The 5gδ level of FHe¹⁰⁺ at R = 1.5 bohr

An electron in ℝ³ has H = −½Δ − 9/r_A − 2/r_B in atomic units, with A and B fixed 1.5 apart. In ξ = (r_A+r_B)/1.5 and η = (r_B−r_A)/1.5, 5gδ has axial angular momentum m = 2, no node in ξ and 2 nodes in η. We enclose the 5gδ eigenvalue E.

Bounds are rounded outwards (lower ones down, upper ones up). Gaps and percentages come from the printed numbers, unless stated otherwise.

At R = 0 the level is the 5g state of charge 11, at −121/50. 3dδ, 4fδ and 5gδ never cross, so at large R they end at −9/2 (n = 3 on A), −81/32 (n = 4 on A) and −81/50 (n = 5 on A), 5gδ with parabolic numbers n₁ = 0, n₂ = 2. The united-atom series −121/50 − (88/4375)R² estimates −2.465, without proof.

With E = −(8/9)p², 2r_Ar_B(H−E) splits into
X = −∂(ξ²−1)∂ + 4/(ξ²−1) + p²(ξ²−1) − 16.5ξ on ξ > 1 and Y = −∂(1−η²)∂ + 4/(1−η²) + p²(1−η²) − 10.5η on |η| < 1.
Let α be X's lowest eigenvalue, and β Y's third. Both grow with p, and they cancel at the p of 5gδ. So any p and λ with α ≥ λ ≥ −β prove E ≥ −(8/9)p², and the reverse inequalities prove the reverse.

For a lower bound take p = 1.665 and λ = −21.9, and put ν = 16.5/2p = 550/111 and x = 3.33(ξ−1). Expand in Laguerre functions, f = x e^(−x/2) Σ cₖLₖ⁽²⁾(x), whose squared norms go as the binomials C(k+2,2). X is the diagonal 6.66(k+3/2) − ν(ν−1) − 16.5, plus D†D with D = x d/dx + x/2 − 439/111, minus 6.66/(x+6.66). D†D is a sum of squares that link neighbouring k. The last term is −1 plus more squares, since f²x/(x+6.66) is the minimum of (f−d)² + xd²/6.66 over a second series d with coefficients dₖ. Dropping the squares that reach k ≥ 3 can only lower X + 21.9. It leaves a diagonal tail ≥ 14.7 and this form, exact in the proof and rounded here:
−5.207c₀² + 4.360c₁² + 48.68c₂² + (2.955c₀ + 3c₁)² + 3(1.955c₁ + 4c₂)² + (c₀ − d₀)² + 3(c₁ − d₁)² + 6(c₂ − d₂)² + 0.4505(d₀ − d₁)² + 1.802(d₁ − d₂)².
Gaussian elimination, here and below on the exact form, gives the pivots 1.45 (d₀), 3.84 (c₀), 5.09 (d₁), 6.31 (c₁), 7.06 (d₂), 14.2 (c₂). Each negative one counts an eigenvalue under λ, and with no negative pivot, α ≥ −21.9.

On series Σ (2l+1)uₗPₗ⁽²⁾(η) of associated Legendre functions, Y − 21.9 has the form Σ C(l+2,4)[(2l+1)(l²+l−32.4)uₗ² + 10.5(l+3)(uₗ−uₗ₊₁)² + 2.772225(l+3)(l+4)(uₗ−uₗ₊₂)²/(2l+3)]. Dropping the squares that reach l ≥ 8 leaves a tail ≥ 39.6 and this symmetric 6×6 band matrix:
l | diagonal | to l+1 | to l+2 | pivot
2 | −67.62 | −52.5 | −11.88 | −67.6
3 | −281.8 | −315 | −64.69 | −241
4 | −32.92 | −1103 | −211.7 | 357
5 | 3721 | −2940 | −537.4 | 821
6 | 18503 | −6615 | – | 3078
7 | 51756 | – | – | 25470
With 2 negative pivots, β ≥ 21.9 and E ≥ −(8/9)(1.665)² ≥ −2.465.

For an upper bound keep every square, but set the coefficients with k ≥ 3 or l ≥ 8 to zero, which can only raise α and β. At p = 1.65, λ = −22 and ν = 5, X + 22 gives
−5.6c₀² + 3c₁² + 45.6c₂² + (3c₀ + 3c₁)² + 3(2c₁ + 4c₂)² + 6c₂² + (c₀ − d₀)² + 3(c₁ − d₁)² + 6(c₂ − d₂)² + 0.4545(d₀ − d₁)² + 1.818(d₁ − d₂)² + 4.545d₂²,
which is about −10 at (d₀, c₀, d₁, c₁, d₂, c₂) = (5, 8, −2, −4, 0, 1), so α < −22. Y − 22 gives Σ C(l+2,4)[(2l+1)(l²+l−32.5)uₗ² + 10.5(l+3)(uₗ−uₗ₊₁)² + 2.7225(l+3)(l+4)(uₗ−uₗ₊₂)²/(2l+3)]:
l | diagonal | to l+1 | to l+2 | pivot
2 | −68.33 | −52.5 | −11.67 | −68.3
3 | −286.5 | −315 | −63.53 | −246
4 | −50.43 | −1103 | −207.9 | 332
5 | 3671 | −2940 | −527.7 | 533
6 | 19551 | −6615 | – | −4638
7 | 67007 | – | – | 88743
With 3 negative pivots, β < 22 and E < −2.420.

Keeping N Laguerre and L Legendre terms, and tuning p, gives these bounds on E. The spreads are the distances between the two bounds on α, and on β, at the true p.
N | L | α spread | β spread | lower | upper | gap/(−E) | time
0 | 0 | – | – | −5.76 | none | – | 6 ms
2 | 4 | 2 | 3 | −2.83 | −2.34 | 20% | 8 ms
3 | 6 | 0.04 | 0.03 | −2.4498 | −2.4430 | 0.28% | 8 ms
4 | 8 | 4×10⁻⁷ | 2×10⁻⁵ | −2.4449380 | −2.4449356 | 9.8×10⁻⁵% | 8 ms
4 | 10 | 4×10⁻⁷ | 4×10⁻⁹ | −2.444935765 | −2.444935722 | 1.8×10⁻⁶% | 9 ms
The first row, with no squares, solves 6p + 8.25/p − 68.0625/p² = 8. With long cuts but one whole group of squares omitted, the bound is −4.25 without 10.5(1−η) (74% too low), −2.95 without D†D (21% too low), −2.66 without p²(1−η²) (8.8% too low) and −2.494 without the differences of the dₖ (2.0% too low). The estimate −2.465 was 0.82% too low.

Uncertified, the eigenfunctions of X and Y for 5gδ have ⟨ξ⟩ = 2.840, ⟨ξ²⟩ = 8.790, ⟨η⟩ = −0.047 and ⟨η²⟩ = 0.378. So ⟨1/r_A⟩ = (4/3)(2.840 − 0.047)/(8.790 − 0.378) = 0.443, ⟨1/r_B⟩ = (4/3)(2.840 + 0.047)/(8.790 − 0.378) = 0.458. Their unrounded values give ⟨−½Δ⟩ = 2.45 and, by the virial theorem, dE/dR = −0.0064.

Changing the number of ξ nodes from 0, cuts that reach a gap of 0.01% before rounding give:
level | ξ, η nodes | p | N | L | E
5gδ | 0, 2 | 1.7 | 4 | 7 | [−2.4451, −2.4449]
6gδ | 1, 2 | 1.4 | 5 | 7 | [−1.6929, −1.6928]
7gδ | 2, 2 | 1.2 | 7 | 7 | [−1.2417, −1.2416]
8gδ | 3, 2 | 1.0 | 12 | 7 | [−0.94967, −0.94965]
9gδ | 4, 2 | 0.92 | 18 | 7 | [−0.74982, −0.74981]
Written as −121/(2(n−δ)²), their midpoints have the quantum defects δ ≈ 0.026, 0.022, 0.020, 0.018 and 0.017.